A moment hierarchy for Mn₁₈Cu₁₂ as a truncated tetrahedron with a bridging site beside each edge

Sites 1…13, 19, 20, 24, 25, 29 are Mn²⁺ (s = 5/2); sites 14…18, 21, 22, 23, 26, 27, 28, 30 are Cu²⁺ (s = 1/2). H = Σ J Sᵢ·Sⱼ over 54 bonds (model values, cm⁻¹):
J = 10 on 1–14, 1–15, 2–16, 2–17, 3–16, 3–18, 4–17, 4–18, 5–21, 5–22, 6–21, 6–23, 7–22, 7–23, 8–26, 8–27, 9–26, 9–28, 10–27, 10–28, 11–14, 11–30, 12–15, 12–30
J = 3 on the path 1–2–…–12, 1–11, 1–12, 2–4, 3–9, 5–7, 6–12, 8–10
J = 2 on 1–13, 2–13, 3–19, 4–20, 5–20, 6–24, 7–25, 8–25, 9–19, 10–29, 11–29, 12–24
It has 4.2×10¹⁷ states and 24 site symmetries. Enclose its ground-state energy E₀.

Bounds are rounded outwards (lower ones down, upper ones up). Gaps and percentages come from the printed bounds.

Luttinger–Tisza. As a matrix, J + diag(μ) ⪰ 0 for μ = 9 on {1…12}, 1.4 on {13,19,20,24,25,29} and 34.2 on {14…18,21,22,23,26,27,28,30}. Then H + ½Σ μSᵢ² is a sum of squares, and E₀ ≥ −½Σ μ s(s+1) = −½(12×9×8.75 + 6×1.4×8.75 + 12×34.2×0.75) ≥ −663.15. With s² instead, unentangled states have ⟨H⟩ ≥ −415.05.

Or split H into solvable pieces and their symmetry images, and add up the minima. S(A) sums the spins on the sites A:
  0.5 S₁·S(2,14,15) ≥ −0.5×(5/2)×(7/2 + 1) = −5.625 [12 images]
  S(1,2,13)² ≥ (1/2)×(3/2) = 0.75; likewise S(3,9,19)², S(4,5,20)², S(6,12,24)², S(7,8,25)² and S(10,11,29)²
  1.5 S(1,11,12)² ≥ 1.5×(1/2)×(3/2) = 1.125; likewise S(2,3,4)², S(5,6,7)² and S(8,9,10)²
  9.5 S₁₄·S(1,11) ≥ −9.5×(1/2)×(5 + 1) = −28.5 [12 images]
Pairs in several pieces get their full J: 2 + 2×0.5 = 3 on 1–2; 9.5 + 0.5 = 10 on 1–14 (and pairs equivalent by symmetry). Subtract the squares' s(s+1) terms, 36×8.75 = 315. So E₀ ≥ −12×5.625 + 6×0.75 + 4×1.125 − 12×28.5 − 315 = −715.5. Luttinger–Tisza's optimum would make 1.5 S(1,11,12)² ≈ 0.0, below its minimum.

Matrix-product states of spin 1 keeping 10, 30, 100 and 300 multiplets (120 s) certify E₀ ≤ −454.50, −471.06, −478.34 and −480.80. From below, minimize ⟨H⟩ over moments that obey ⟨O†O⟩ ≥ 0 for O in a growing span of operators, and two commutator conditions that any ground state meets. Quadratics are Sᵢ·Sⱼ, Sᵢ×Sⱼ and the symmetric traceless tensors SᵢᵃSⱼᵇ (also with i = j). Gaps are relative to the best trial energy, −480.80:
  the identity and the 30 spins, which is Luttinger–Tisza with the best μ (27 moments, <0.1 s): E₀ ≥ −657.41, gap 37%
  + quadratics on the 54 bonds (266 moments, 0.4 s): E₀ ≥ −513.34, gap 6.8%
  + quadratics on 174 pairs within distance 2 (1670 moments, 8 s): E₀ ≥ −508.77, gap 5.8%
  + ⟨[H, Sᵢ·Sⱼ×Sₖ]⟩ = 0 on connected sites (1670 moments, 7 s): E₀ ≥ −508.42, gap 5.7%
  + ⟨[O†, [H, O]]⟩ ≥ 0 on bonds (1670 moments, 9 s): E₀ ≥ −504.88, gap 5.0%
So −16.830 ≤ E₀/30 ≤ −16.026. Entanglement gains at least −415.05 + 480.8 = 65.75 cm⁻¹, and the enclosure's width, 24.08, is 37% of that.

The quadratics gain 148.64 in reaching −508.77. That bound falls to −518.16 (6% of the gain lost) without Sᵢ·Sⱼ, falls to −537.87 (20% of the gain lost) without Sᵢ×Sⱼ and falls to −508.91 (under 1% of the gain lost) without the tensors.

Uncertified mean ⟨Sᵢ·Sⱼ⟩ in the last relaxation (trial state in brackets), for 165 of the 435 pairs:
  distance 1: −5.05 (−4.73) on 6 pairs like 1–2, −3.38 (−3.26) on 12 pairs like 1–11, −3.00 (−2.81) on 12 pairs like 1–13, −0.92 (−0.88) on 24 pairs like 1–14
  distance 2: 1.96 (1.84) on 24 pairs like 1–3, 0.45 (0.39) on 24 pairs like 1–16, 1.46 (1.13) on 24 pairs like 1–24
  distance 3: −1.85 (−1.63) on 12 pairs like 1–5
  distance 4: 0.35 (0.29) on 24 pairs like 1–22
  distance 5: −0.49 (−0.87) on 3 pairs like 13–25
The pieces' gap of 49% arises as the trial state's unrounded correlations give 0.5 S₁·S(2,14,15) ≈ −3.2 against −5.625, S(1,2,13)² ≈ 5.5 against 0.75, 1.5 S(1,11,12)² ≈ 10.1 against 1.125 and 9.5 S₁₄·S(1,11) ≈ −17 against −28.5.

With ⟨H⟩ at most the trial energy, quadratics and commutators certify that in any ground state ⟨Sᵢ·Sⱼ⟩, averaged over the 12 pairs like 1–13, is in [−5.37, −0.44], out of [−8.75, 6.25]. Likewise S(S+1) ≤ 288.5, so the total spin is at most 16.